Onsager's bound for 12 fermions with four internal states around a charge 12

In atomic units and in the continuum, twelve fermions of unit mass, each with four internal states, around a fixed charge 12 have H = Σ (pᵢ²/2 − 12/rᵢ) + Σ 1/rᵢⱼ, with 66 pairs. Bound the lowest energy E.

Final and intermediate bounds are rounded outwards (lower ones down, upper ones up), with their coefficients rounded in the safe direction. Gaps and percentages come from the printed numbers.

1. Bare shells. The repulsion is positive and can be dropped. The levels −72/n², with 4n² places each, fill as 4, 8, so E ≥ −72·(4 + 8/4) = −432.

2. Screened shells. Let v = δ/(e^(δr) − 1). Lowering the centrifugal 1/r² to v² + δv makes −12v solvable (Eckart), with levels −(12/n − nδ/2)²/2 for all ℓ < n. Once n²δ ≥ 24 a level counts as 0, which is higher. Their filled sum is at least
S = −2(12 − δ/2)² − 4(6 − δ)² = −432 + 72δ − 9δ²/2.
A cloud with potential Q(1/r − v) turns p²/2 − 12/r into Q/12 of the screened operator plus 1 − Q/12 of the bare one, and each is filled separately.

3. One kernel for everything. The kernel w = 1/r − v has a positive Fourier transform (Mathieu's inequality), and w(0) = δ/2. So the w-energy of 12 unit charges and a central −Q, self-energies included, isn't negative: Σ 1/rᵢⱼ ≥ QΣ w(rᵢ) − (12 + Q²)δ/4. Here and below, the rows show the best Q from a scan of integers, and a few others.
Q = 6: E ≥ (1/2)S − (1/2)·432 − (12/4 + 36/4)δ ≥ −432 + 24δ − 2.25δ², at least −368.1 for δ = 5.3.
Q = 8: E ≥ (2/3)S − (1/3)·432 − (12/4 + 64/4)δ ≥ −432 + 29δ − 3δ², at least −362.0 for δ = 4.8.
Q = 12: E ≥ S − (12/4 + 144/4)δ ≥ −432 + 33δ − 4.5δ², at least −371.6 for δ = 3.7.

4. Onsager's inequality. The kernel (1 − e^(−μr))/r < 1/r is positive definite, and completing its square about a potential u(r)/r with u(0) = 0 gives Σ 1/rᵢⱼ ≥ Σ u(rᵢ)/rᵢ − ½∫(u′² + u″²/μ²)dr − 6μ. For u = Q(1 − rv) the integral term is Q²(δ + δ³/(5μ²))(15 − π²)/36, and (15 − π²)/36 < 1/7. The best μ/δ is near (Q²/105)^(1/3).
Q = 6, μ = 0.7δ: E ≥ (1/2)S − (1/2)·432 − (36/7 + 36/(35·0.7²) + 12·0.7/2)δ ≥ −432 + 24.55δ − 2.25δ², at least −365.1 for δ = 5.5.
Q = 9, μ = 0.92δ: E ≥ (3/4)S − (1/4)·432 − (81/7 + 81/(35·0.92²) + 12·0.92/2)δ ≥ −432 + 34.17δ − 3.375δ², at least −345.6 for δ = 5.1.
Q = 12, μ = 1.1δ: E ≥ S − (144/7 + 144/(35·1.1²) + 12·1.1/2)δ ≥ −432 + 41.42δ − 4.5δ², at least −336.7 for δ = 4.6.

5. A trial state. For this bound, take the filling 1s⁴ 2p⁸, which needn't be the atom's own. Average over determinants and drop exchange. By Newton's theorem each pair repels by at most ⟨1/r⟩ of its later member, so each subshell sees a point charge Z* and can be hydrogenic. Within a nodeless one there is a further factor 1 − C(4n, 2n)/16ⁿ, at most 5/8 for 1s and 0.73 for 2p.
1s⁴: Z* = 12 − 1.5·5/8 = 11.0625, energy −4·11.0625²/2 ≤ −244.7
2p⁸: Z* = 12 − 4 − 3.5·0.73 = 5.445, energy −8·5.445²/8 ≤ −29.6
The sum gives E ≤ −274.3.

Result: −336.7 ≤ E ≤ −274.3. Relative to the trial state's total binding, 274.3, the gaps are 57.5% (no repulsion), 32.0% (Onsager, one kernel) and 22.7% (Onsager). Screening with Q = 12 closes 60.4% of the first gap.

Uncertified slack: at Q = 12 and δ = 4.6 the true one-particle levels are 1s⁴ −47.05, 2s⁴ −0.98, with 4 left near zero. They sum to about −192.1, against S ≈ −196.0, so step 2 loses 3.9. A numerical mean field with exchange gives −281.7, which is 7.4 below the trial bound. That leaves 51.1 of the gap 62.4 to Onsager's step and that estimate's own error.

Second case. Twelve fermions of unit mass, each with four internal states, around a fixed charge 13 have H = Σ (pᵢ²/2 − 13/rᵢ) + Σ 1/rᵢⱼ, with 66 pairs.

1. Bare shells. The levels −169/(2n²), with 4n² places each, fill as 4, 8, so E ≥ −(169/2)·(4 + 8/4) = −507.

2. Screened shells. Their filled sum is at least
S = −2(13 − δ/2)² − 4(13/2 − δ)² = −507 + 78δ − 9δ²/2.

3. Onsager's inequality. The kernel (1 − e^(−μr))/r < 1/r is positive definite, and completing its square about a potential u(r)/r with u(0) = 0 gives Σ 1/rᵢⱼ ≥ Σ u(rᵢ)/rᵢ − ½∫(u′² + u″²/μ²)dr − 6μ. The best μ/δ is near (Q²/105)^(1/3).
Q = 6, μ = 0.7δ: E ≥ (6/13)S − (7/13)·507 − (36/7 + 36/(35·0.7²) + 12·0.7/2)δ ≥ −507 + 24.55δ − 2.077δ², at least −434.5 for δ = 5.9.
Q = 9, μ = 0.92δ: E ≥ (9/13)S − (4/13)·507 − (81/7 + 81/(35·0.92²) + 12·0.92/2)δ ≥ −507 + 34.17δ − 3.116δ², at least −413.4 for δ = 5.5.
Q = 12, μ = 1.1δ: E ≥ (12/13)S − (1/13)·507 − (144/7 + 144/(35·1.1²) + 12·1.1/2)δ ≥ −507 + 41.42δ − 4.154δ², at least −403.8 for δ = 5.
Q = 13, μ = 1.2δ: E ≥ S − (169/7 + 169/(35·1.2²) + 12·1.2/2)δ ≥ −507 + 43.30δ − 4.5δ², at least −402.9 for δ = 4.8.

4. A trial state.
1s⁴: Z* = 13 − 1.5·5/8 = 12.0625, energy −4·12.0625²/2 ≤ −291.0
2p⁸: Z* = 13 − 4 − 3.5·0.73 = 6.445, energy −8·6.445²/8 ≤ −41.5
The sum gives E ≤ −332.5.

Result: −402.9 ≤ E ≤ −332.5. Relative to the trial state's total binding, 332.5, the gaps are 52.5% (no repulsion) and 21.2% (Onsager). Screening with Q = 13 closes 59.7% of the first gap.

Uncertified slack: at Q = 13 and δ = 4.8 the true one-particle levels are 1s⁴ −56.18, 2s⁴ −1.45, 2p⁴ −0.15. They sum to about −231.1, against S ≈ −236.3, so step 2 loses 5.2. A numerical mean field with exchange gives −341.1, which is 8.6 below the trial bound. That leaves 56.6 of the gap 70.4 to Onsager's step and that estimate's own error.

Rescaling step 1 shows that a state with kinetic energy T has a nuclear attraction of at most 2√(507T). In the state of energy E, T = −E ≥ 332.5 by the virial theorem, and the repulsion is the attraction less 2T. That falls with T here, so ⟨Σ 1/rᵢⱼ⟩ ≤ 2√(507·332.5) − 2·332.5 ≤ 157.